Anticommutation bounds for the Kitaev model in a field on an 11-site fragment of the kagome lattice

With Pauli matrices X, Y, Z on 11 sites, H is the sum of
−3XᵢXⱼ on i–j = 1–3, 4–5, 7–8
−2YᵢYⱼ on i–j = 2–4, 3–8, 5–6, 7–10, 9–11
−2ZᵢZⱼ on i–j = 2–5, 4–9, 6–7, 8–10
−Zᵢ on every site
Bound its lowest eigenvalue E₀.

Bounds, including those on the stars' eigenvalues, are rounded outwards (lower ones down, upper ones up). Percentages come from the printed bounds.

The 23 terms alone give E₀ ≥ −3×3 − 9×2 − 11×1 = −38. If strings P anticommute in pairs, (Σ cP)² = Σ c². Split H into such groups, and add up their minima:
  −3X₁X₃ − 2Y₃Y₈ − Z₃ ≥ −√14
  −3X₄X₅ − 2Y₂Y₄ − 2Z₂Z₅ ≥ −√17
  −3X₇X₈ − 2Y₇Y₁₀ − 2Z₈Z₁₀ ≥ −√17
  −2Y₅Y₆ − 2Z₆Z₇ ≥ −√8
  −2Y₉Y₁₁ − 2Z₄Z₉ ≥ −√8
  the 10 terms left, one by one, ≥ −10
So E₀ ≥ −√14 − 2×√17 − 2×√8 − 10×1 ≥ −27.645.

Halving some terms between two groups does better:
  −1.5X₁X₃ − Y₃Y₈ − Z₃ ≥ −√4.25
  −1.5X₁X₃ − Z₁ ≥ −√3.25
  −1.5X₄X₅ − Y₂Y₄ − 2Z₄Z₉ ≥ −√7.25
  −1.5X₄X₅ − Y₅Y₆ − 2Z₂Z₅ ≥ −√7.25
  −1.5X₇X₈ − Y₃Y₈ − 2Z₈Z₁₀ ≥ −√7.25
  −1.5X₇X₈ − Y₇Y₁₀ − 2Z₆Z₇ ≥ −√7.25
  −Y₂Y₄ − Z₄ ≥ −√2
  −Y₅Y₆ − Z₆ ≥ −√2
  −Y₇Y₁₀ − Z₇ ≥ −√2
  −Y₉Y₁₁ − Z₉ ≥ −√2
  −Y₉Y₁₁ − Z₁₁ ≥ −√2
  the 4 terms left, one by one, ≥ −4
So E₀ ≥ −√4.25 − √3.25 − 4×√7.25 − 5×√2 − 4×1 ≥ −25.706.

Or split H into stars, each with the field on a site and half of each of its bonds. Their lowest eigenvalues are at least −1.803 for {1}, −2.237 for {2,6,9,10}, −2.062 for {3}, −2.693 for {4,5,7,8} and −1.415 for {11}, so E₀ ≥ −25.

From above, take a stabilizer state with Z₂ = Z₄ = Z₅ = Z₆ = Z₇ = Z₈ = Z₉ = Z₁₀ = Z₁₁ = X₁X₃ = +1. Then Z₂Z₅ = Z₂·Z₅ = +1, Z₄Z₉ = Z₄·Z₉ = +1, Z₆Z₇ = Z₆·Z₇ = +1 and Z₈Z₁₀ = Z₈·Z₁₀ = +1. The other 9 terms average 0, as each anticommutes with one of these (X₄X₅ with Z₄, X₇X₈ with Z₇, Y₂Y₄ with Z₂, Y₃Y₈ with Z₈, Y₅Y₆ with Z₅, Y₇Y₁₀ with Z₇, Y₉Y₁₁ with Z₉, Z₁ with X₁X₃, …). So E₀ ≤ −3 − 4×2 − 9×1 = −20.

A Lanczos vector on 2048 states certifies E₀ ≤ −23.75579. Relative to that upper bound, the groups are 8.2% off, the stars 5.2% and the stabilizer state 16%. A moment bound minimizes ⟨H⟩ requiring only ⟨O†O⟩ ≥ 0, for O in the span of 1 and:
  the 33 single Paulis (100 moments after symmetry): E₀ ≥ −28.184, 19% off
  the 23 terms, knowing only which anticommute (Lovász): E₀ ≥ −24.498, 3.1% off
  the terms, with their true products (231 moments): E₀ ≥ −24.135, 1.6% off
  + all strings on a site or bond (980 moments, 0.9 s): E₀ ≥ −23.7600, 0.018% off
  + products of touching terms (1244 moments, 1 s): E₀ ≥ −23.75615, 0.0015% off

Uncertified means of each type of term:
term | Lovász | last relaxation | a ground state
XX | 0.547 | 0.543 | 0.543
YY | 0.451 | 0.342 | 0.342
ZZ | 0.807 | 0.794 | 0.794
Z | 0.782 | 0.826 | 0.827